Handy–Bessis bounds for the triple well 2x⁶ − 4x⁴ + x²

A particle on the whole line has H = p² + V, with V = 2x⁶ − 4x⁴ + x² and ħ = 2m = 1. V has local minima of −1.10 at x ≈ ±1.09; a local minimum of 0 at x = 0; local maxima of 0.0671 at x ≈ ±0.374. Bound the lowest level, E₀.

Bounds, including derived ones, are rounded outwards (lower ones down, upper ones up). Widths come from the printed numbers.

The lowest state has no node, so μₜ = ∫xᵗψ dx are the moments of a positive measure. For a test function h, (H − E)h = R with
  R = −h″ + (2x⁶ − 4x⁴ + x² − E)h.
At E = E₀, ∫Rψ dx = 0. Taking h = xᵗ for even t gives
  2μₜ₊₆ − 4μₜ₊₄ + μₜ₊₂ − Eμₜ − t(t − 1)μₜ₋₂ = 0
With μ₀ = 1, in terms of E, μ₂ and μ₄,
  μ₆ = 0.5E − 0.5μ₂ + 2μ₄
  μ₈ = 1 + E − μ₂ + 0.5Eμ₂ + 3.5μ₄
  μ₁₀ = 2 + 1.75E + 4.25μ₂ + Eμ₂ + 6μ₄ + 0.5Eμ₄
  μ₁₂ = 3.5 + 3E + 0.25E² + 9μ₂ + 1.5Eμ₂ + 25.25μ₄ + 2Eμ₄
  μ₁₄ = 6 + 19.625E + E² + 1.875μ₂ + 2Eμ₂ + 0.25E²μ₂ + 103.5μ₄ + 5.5Eμ₄

Their Hankel matrix must be positive. For instance,
  μ₂μ₆ − μ₄² = 0.5Eμ₂ − 0.5μ₂² + 2μ₂μ₄ − μ₄² ≥ 0
  μ₄μ₈ − μ₆² = −0.25E² + 0.5Eμ₂ + μ₄ − Eμ₄ − 0.25μ₂² + μ₂μ₄ + 0.5Eμ₂μ₄ − 0.5μ₄² ≥ 0
Where that fails, some h has R > 0, which the integral above forbids at E₀. At E = 0.1,
  h = x⁶ − 5x⁴ − 5x² + 42
  h″ = 30x⁴ − 60x² − 10
  R = 2x¹² − 14x¹⁰ + 11x⁸ + 98.9x⁶ − 202.5x⁴ + 102.5x² + 5.8
R is positive, with minimum 2.0 at x ≈ ±1.08. As h > 0 too, the local energy E + R/h exceeds E, and E₀ > 0.1 (Barta).
At E = 1.3,
  h = x⁶ − 20x⁴ + 150x² − 260
  h″ = 30x⁴ − 240x² + 300
  R = 2x¹² − 44x¹⁰ + 381x⁸ − 1141.3x⁶ + 1186x⁴ − 215x² + 38
R is positive, with minimum 27 at x ≈ ±0.326. Here h changes sign at x ≈ ±1.56. Kept only where h < 0, so that hR < 0, the test function is a trial state of energy below E, so E₀ < 1.3.
The table has the best bounds found as more moments are used, each with an exactly checked h. Diagonalization guides the search for E. The interval's width is relative to the first excitation energy, E₁ − E₀ ≈ 2.14.

moments up to | largest parity block | E₀ | width | seconds
x⁶ | 2 | ≥ −1.2 | — | 0.02
x⁸ | 3 | ≥ −1.2 | — | 0.02
x¹⁰ | 3 | ≥ −0.7 | — | 0.03
x¹² | 4 | [0.27, 1.12] | 0.40 | 0.03
x¹⁴ | 4 | [0.28, 0.95] | 0.31 | 0.04
x¹⁶ | 5 | [0.28, 0.75] | 0.22 | 0.03
x²⁰ | 6 | [0.590, 0.649] | 0.028 | 0.04
x²⁴ | 7 | [0.6096, 0.620] | 0.0049 | 0.05
x²⁸ | 8 | [0.6122, 0.61482] | 0.0012 | 0.06
x³² | 9 | [0.61434, 0.61481] | 2.2×10⁻⁴ | 0.08
x⁴⁰ | 11 | [0.614440, 0.6144491] | 4.3×10⁻⁶ | 0.1

Any positive factor may multiply both the measure and the test function, which changes the recursion. With moments up to x²⁰, and factors scaled to the diagonalized state's size:

factor | E₀ | width
exp(−0.2x²) | [0.603, 0.658] | 0.026
exp(−0.6x²) | [0.597, 0.629] | 0.015
exp(−1.4x²) | [0.605, 0.629] | 0.011
exp(−0.1x⁴) | [0.6107, 0.6187] | 0.0037
exp(−0.3x⁴) | [0.607, 0.6169] | 0.0046
exp(−0.7x⁴) | ≤ 0.653 | —

With the factor exp(−0.1x⁴),
  R = −h″ + 0.8x³h′ + (1.84x⁶ − 4x⁴ + 2.2x² − E)h
  1.84μₜ₊₆ − 4μₜ₊₄ + 0.2(4t + 11)μₜ₊₂ − Eμₜ − t(t − 1)μₜ₋₂ = 0
At E = 0.606,
  h = x¹² − 20x¹⁰ + 147x⁸ − 454x⁶ + 542x⁴ − 840x² + 2770
  h′ = 12x¹¹ − 200x⁹ + 1176x⁷ − 2724x⁵ + 2168x³ − 1680x
  h″ = 132x¹⁰ − 1800x⁸ + 8232x⁶ − 13620x⁴ + 6504x² − 1680
  R = 1.84x¹⁸ − 40.8x¹⁶ + 362.28x¹⁴ − 1627.966x¹² + 3957.6x¹⁰ − 5180.682x⁸ + 3426.724x⁶ − 980.452x⁴ + 99.04x² + 1.38
R is positive, with minimum 0.64 at x ≈ ±1.17. Also h > 0, so E₀ > 0.606.
At E = 0.626,
  h = x¹⁰ − 10.3x⁸ + 35.5x⁶ − 44.3x⁴ + 73x² − 237
  h′ = 10x⁹ − 82.4x⁷ + 213x⁵ − 177.2x³ + 146x
  h″ = 90x⁸ − 576.8x⁶ + 1065x⁴ − 531.6x² + 146
  R = 1.84x¹⁶ − 22.952x¹⁴ + 116.72x¹² − 312.718x¹⁰ + 476.4678x⁸ − 412.723x⁶ + 188.1318x⁴ − 35.498x² + 2.362
R is positive, with minimum 0.089 at x ≈ ±0.402. Here h changes sign at x ≈ ±1.98, so E₀ < 0.626.

moments up to | E₀ with this factor | width | seconds
x⁶ | ≥ −0.1 | — | 0.02
x⁸ | [−0.1, 0.94] | 0.49 | 0.02
x¹⁰ | [0.02, 0.94] | 0.43 | 0.03
x¹² | [0.24, 0.93] | 0.32 | 0.03
x¹⁴ | [0.51, 0.93] | 0.20 | 0.03
x¹⁶ | [0.51, 0.623] | 0.053 | 0.04
x²⁰ | [0.6107, 0.6187] | 0.0037 | 0.05
x²⁴ | [0.6121, 0.6150] | 0.0014 | 0.05
x²⁸ | [0.614425, 0.614483] | 2.7×10⁻⁵ | 0.06
x³² | [0.614425, 0.614456] | 1.4×10⁻⁵ | 0.07
x⁴⁰ | [0.61444577, 0.61444594] | 7.9×10⁻⁸ | 0.1

Let E* be the lowest level for odd states. With test functions x exp(−0.1x⁴) h,
  R = −h″ + (0.8x³ − 2x⁻¹)h′ + (1.84x⁶ − 4x⁴ + 3x² − E)h
  1.84μₜ₊₆ − 4μₜ₊₄ + 0.2(4t + 15)μₜ₊₂ − Eμₜ − t(t + 1)μₜ₋₂ = 0
  μ₆ = (25E − 75μ₂ + 100μ₄)/46
  μ₈ = (3450 + 1250E − 3750μ₂ + 575Eμ₂ + 2355μ₄)/1058
  μ₁₀ = (345000 + 35875E + 421375μ₂ + 57500Eμ₂ − 121000μ₄ + 26450Eμ₄)/48668
At E = 2.748,
  h = x¹² − 16.4x¹⁰ + 101.3x⁸ − 283.1x⁶ + 414.8x⁴ − 922x² + 2012.8
  h′ = 12x¹¹ − 164x⁹ + 810.4x⁷ − 1698.6x⁵ + 1659.2x³ − 1844x
  h″ = 132x¹⁰ − 1476x⁸ + 5672.8x⁶ − 8493x⁴ + 4977.6x² − 1844
  R = 1.84x¹⁸ − 34.176x¹⁶ + 264.592x¹⁴ − 1109.252x¹² + 2736.9192x¹⁰ − 4038.2324x⁸ + 3447.6708x⁶ − 1542.0704x⁴ + 276.056x² + 0.8256
R is positive, with minimum 0.50 at x ≈ ±0.794. Also h > 0, so E* > 2.748.
At E = 2.83,
  h = x¹⁰ − 10x⁸ + 34x⁶ − 58x⁴ + 170x² − 389.3
  h′ = 10x⁹ − 80x⁷ + 204x⁵ − 232x³ + 340x
  h″ = 90x⁸ − 560x⁶ + 1020x⁴ − 696x² + 340
  R = 1.84x¹⁶ − 22.4x¹⁴ + 113.56x¹² − 339.55x¹⁰ + 728.3x⁸ − 1132.132x⁶ + 1075.34x⁴ − 489x² + 81.719
R is positive, with minimum 0.72 at x ≈ ±0.674. Here h changes sign at x ≈ ±1.99, so E* < 2.83.
Moments up to x⁴⁰ put E* in [2.75290145, 2.75290162], and E* − E₀ in [2.13845551, 2.13845585].